The vertical singlet–triplet gap of [OCHCHCHCHCHO]⁻, by partitioning

C₅H₅O₂⁻ is the planar all-trans zigzag O–CH–CH–CH–CH–CH–O, numbered 1 to 7 in that order. Its chain bonds lie in the yz plane at ±30° to +y, with the even atoms towards +z, and all its angles are 120°. Its bonds, and their symmetric copies, are O1–C2 = 1.25, C2–C3 = 1.43, C3–C4 = 1.41 and C–H = 1.09 Å. Ĥ is the Coulomb Hamiltonian of 8 π electrons (44 more are frozen) in 7 orbitals: π₁² π₂² π₃² π₄² of Hartree–Fock (RHF) in cc-pVDZ, and the 3 virtual π combinations closest to the STO-3G space. Its rounded integrals define a finite-basis problem, not the continuum one. Energies are in mEh, with totals counted from E(RHF) = −341.978 Eh. The Fock levels are π₁ −356 (21% each on O1 and O7), π₂ −343 (28% each on O1 and O7), π₃ −241 (34% on C4), π₄ −90 (35% each on C3 and C5), π₅ 338 (32% on C4), π₆ 480 (29% each on C2 and C6) and π₇ 571 (26% on C4). Percentages are uncertified weights of orbitals on atoms and, below, of vectors in excitations i → a of the RHF determinant (only the largest are listed). The active orbitals are then relaxed to minimize the mean energy of the two states below (CASSCF), and keep their names.

Bound G = E(triplet) − E(singlet) between the lowest states of each spin in these orbitals (labels in C₂v), from growing sets of perturbatively selected configurations. Bounds are rounded outwards. Widths are taken from the printed bounds; other table entries, intermediate steps and diagnostics use unrounded values.

As an exception, the bounds on G come from the printed bounds on the two energies. The Ritz bound U is rounded up.

Each set starts from the heaviest configuration in its spin's lowest state, as found by an untimed diagonalization. The kept configurations give a Ritz bound U, with residual r. Replacing Ĥ's block among the others by anything smaller gives a lower bound, as a small Schur complement. Two choices are a flat floor q, and a scaled diagonal U + κ(D − U), with D each configuration's mean energy. The best q and κ are found from that whole block, and proved by Cholesky factorizations. For small r, the scaled bound is usually about U − e₂/κ, where e₂ = Σr²/(D − U) is the second-order correction.

The singlet (254 ¹A₁ states) starts from RHF's occupations. Its largest second-order terms are 7.05 (π₄² → π₅²), 6.58 (π₁ π₂ → π₅ π₆) and 4.83 (π₃² → π₅²). With a residual norm of 250.29 and q = 177, the flat bound is 90.20 − √(86.80² + 250.29²) ≈ −174.8.
kept | ms | U | ‖r‖ | q | flat bound | e₂ | κ | scaled bound | state that limits κ
1 | 16 | 3.5 | 250 | 177 | −174.8 | 62.2 | 0.31 | −132.9 | 30% π₄² → π₅²
5 | 15 | −12.2 | 234 | 259 | −163.5 | 48.5 | 0.38 | −122.7 | 29% π₂ π₄ → π₅²
11 | 15 | −24.3 | 212 | 271 | −162.8 | 37.9 | 0.42 | −116.4 | 29% π₂ π₄ → π₅²
28 | 15 | −53.9 | 125 | 326 | −102.2 | 12.0 | 0.50 | −81.4 | 31% π₂ π₄ → π₅²
63 | 20 | −65.1 | 68.5 | 436 | −77.1 | 2.47 | 0.58 | −69.9 | 6.9% π₁ π₄² → π₅ π₆²
114 | 33 | −66.9 | 40.9 | 618 | −69.7 | 0.829 | 0.66 | −68.4 | 10% π₁ π₄² → π₅² π₇
With 63 kept, the scaled bound is 2.0 under the uncertified −67.891, and the flat one 9.2. Plain U − e₂ is no bound: with 1 kept it gives −58.7, above that −67.891.

The triplet (300 ³B₂ states) starts from π₄ → π₅. Its largest second-order terms are 17.2 (π₄ → π₇), 7.54 (π₃ → π₆) and 6.08 (π₃ π₄ → π₅²). With a residual norm of 247.73 and q = 206, the flat bound is 163.41 − √(42.59² + 247.73²) ≈ −88.0.
kept | ms | U | ‖r‖ | q | flat bound | e₂ | κ | scaled bound | state that limits κ
1 | 28 | 120.9 | 248 | 206 | −88.0 | 85.5 | 0.22 | −52.4 | 55% π₂ → π₅
4 | 29 | 98.9 | 229 | 231 | −75.0 | 52.0 | 0.30 | −23.3 | 55% π₂ → π₅
14 | 29 | 84.5 | 209 | 252 | −73.0 | 38.6 | 0.38 | −6.8 | 55% π₂ → π₅
31 | 30 | 70.2 | 178 | 266 | −80.6 | 27.7 | 0.43 | 5.1 | 56% π₂ → π₅
68 | 37 | 45.0 | 89.9 | 652 | 29.5 | 5.73 | 0.58 | 33.7 | 9.1% π₁ π₂ π₃ → π₅² π₇
135 | 43 | 40.1 | 49.1 | 768 | 36.4 | 1.33 | 0.66 | 37.8 | 7.4% π₁² π₃ π₄ → π₅² π₇²
With 68 kept, the scaled bound is 4.9 under the uncertified 38.571, and the flat one 9.1. Plain U − e₂ is no bound: with 4 kept it gives 46.9, above that 38.571. Ignoring the signs outside the kept 68, as Gershgorin's discs do, would cut κ from 0.58 to −0.38.

Factorizations show that no other symmetry of either spin in this space falls below its bound. Row by row, with the better lower bound, G lies in [−55.9, 253.8], [−11.1, 221.6], [17.5, 200.9], [59.0, 151.6], [98.8, 114.9] and [104.7, 108.5]. The last is [2.84, 2.96] eV, with a width of 3.6% of the uncertified |G| = 106.5 mEh. In this space the singlet is lower, as row 3 is the first to show.

Varying C3–C4, with new orbitals and about 45% kept:
C3–C4 | singlet | energy | triplet | energy | G
1.20 Å | ¹A₁, 92% RHF's occupations | [44.88, 45.73] | ³B₂, 88% π₄ → π₅ | [166.4, 168.0] | [120.67, 123.12]
1.41 Å | ¹A₁, 91% RHF's occupations | [−68.4, −66.9] | ³B₂, 88% π₄ → π₅ | [37.8, 40.1] | [104.7, 108.5]
1.60 Å | ¹A₁, 90% RHF's occupations | [−13.6, −11.8] | ³B₂, 89% π₄ → π₅ | [75.3, 77.9] | [87.1, 91.5]
1.70 Å | ¹A₁, 89% RHF's occupations | [37.5, 39.5] | ³B₂, 89% π₄ → π₅ | [118.6, 121.8] | [79.1, 84.3]

So G falls at each step from 1.20 Å to 1.70 Å.